Young-diagram inequalities for the SU(5) comb with two-site teeth

For each n ∈ ℤ, the sites aₙ, bₙ and cₙ have five states (colours), P swaps two sites, and

H = Σₙ [P(aₙ, aₙ₊₁) + P(aₙ, bₙ) + P(bₙ, cₙ)].

Bound the ground-state energy per cell, e, in exact rationals.

Bounds and percentage ranges are rounded outwards (lower ends down, upper ends up), but values after ≈ are rounded to the nearest. The gap and percentages come from the printed bounds.

Averaged over n, let x = ⟨P(aₙ, aₙ₊₁)⟩, y = ⟨P(aₙ, bₙ)⟩ and z = ⟨P(bₙ, cₙ)⟩, so that e = x + y + z. A block here is two groups of sites, with one coupling inside each and one between them. The sum P(A) of all swaps in a group equals Σ(column − row) over the boxes of its Young diagram, which has at most five rows and is written by row lengths. The swaps across are P(A; B) = P(A ∪ B) − P(A) − P(B), and α⊗β → γ gives the diagrams of A, B and A ∪ B. A block's lowest level, averaged over its images under the lattice's symmetries, is a linear inequality on the means, and a linear program combines these.

Single bonds give x ≥ −1, y ≥ −1 and z ≥ −1, so e ≥ −1 − 1 − 1 = −3. Such blocks of three, four, five or six gain nothing in x, y and z alone.

Bring in the uncoupled p = ⟨P(aₙ, cₙ)⟩ and q = ⟨P(aₙ, bₙ₊₁) + P(bₙ, aₙ₊₁)⟩/2, which must cancel in the end:
- P(a₁, b₁, b₂, c₂, a₃; a₂) is least for [2111]⊗[1] → [21111], at −9 + 5 = −4, so 2x + y + p + q ≥ −4.
- 2P(b₁, a₂; a₁) − P(b₁, a₂) is least for [11]⊗[1] → [111], at 2(−3 + 1) − (−1) = −3, tied with [2]⊗[1] → [21], so 2x + 2y − q ≥ −3.
- 2P(a₁, c₁; b₁) − P(a₁, c₁) is least for [11]⊗[1] → [111], at 2(−3 + 1) − (−1) = −3, tied with [2]⊗[1] → [21], so 2y + 2z − p ≥ −3.
Then e = (1/5)x + (1/5)(2x + y + p + q) + (1/5)(2x + 2y − q) + (1/5)(2y + 2z − p) + (3/5)z ≥ −1/5 − 4/5 − 3/5 − 3/5 − 3/5 = −14/5 = −2.8. An optimal point is x = −1, y = −4/5, z = −1, p = −3/5, q = −3/5.

All two-group blocks of up to six among seven consecutive sites (ordered a₁, b₁, c₁, a₂, …), with 15 unknowns, give e ≥ −25/9 ≈ −2.7778 from 5 inequalities, a separate certificate that is not printed. The uncoupled p and q were picked with hindsight, by trying subsets of the means in this program's certificate.

From above, take products of antisymmetrized blocks. A swap is −1 inside one, and between blocks its mean is the chance of equal colours. Periods of 1, 2, 3 and 4 cells were searched.
- Single sites, repeated every two cells: give colour 1 to a₁, c₁, b₂ and colour 2 to b₁, a₂, c₂. Then x = 0, y = 0 and z = 0, so e ≤ 0.
- Pairs, repeated every four cells: antisymmetrize a₁a₂ in colours {1, 2}, b₁c₁ in colours {3, 4}, b₂c₂ in colours {3, 4}, a₃a₄ in colours {3, 4}, b₃c₃ in colours {1, 2} and b₄c₄ in colours {1, 2}. Then x = (−2×1 + 2×0)/4 = −1/2, y = 0 and z = −1, so e ≤ −3/2 = −1.5.
- Up to five sites, repeated every two cells: antisymmetrize a₁b₁c₁ in colours {1, 2, 3} and a₂b₂c₂ in colours {1, 4, 5}. Then x = 1/9, y = −1 and z = −1, so e ≤ −17/9 ≈ −1.8889.

Numerically, weighted clusters of 7 sites certify e ≥ −2.682 (0.2 s for the best cluster tried), and a matrix-product state of bond dimension 32 certifies e ≤ −2.355 (21 s). The gap between the rational bounds −25/9 (from all two-group blocks) and −17/9 is 0.889, about 30% of the best upper bound's depth below the infinite-temperature energy of 0.6. By the numerical bounds, the rational lower bound's own error is 10 to 48% of that gap.

The matrix-product state has x = −0.493, y = −0.886, z = −0.976, p = −0.773 and q = −0.207 (uncertified).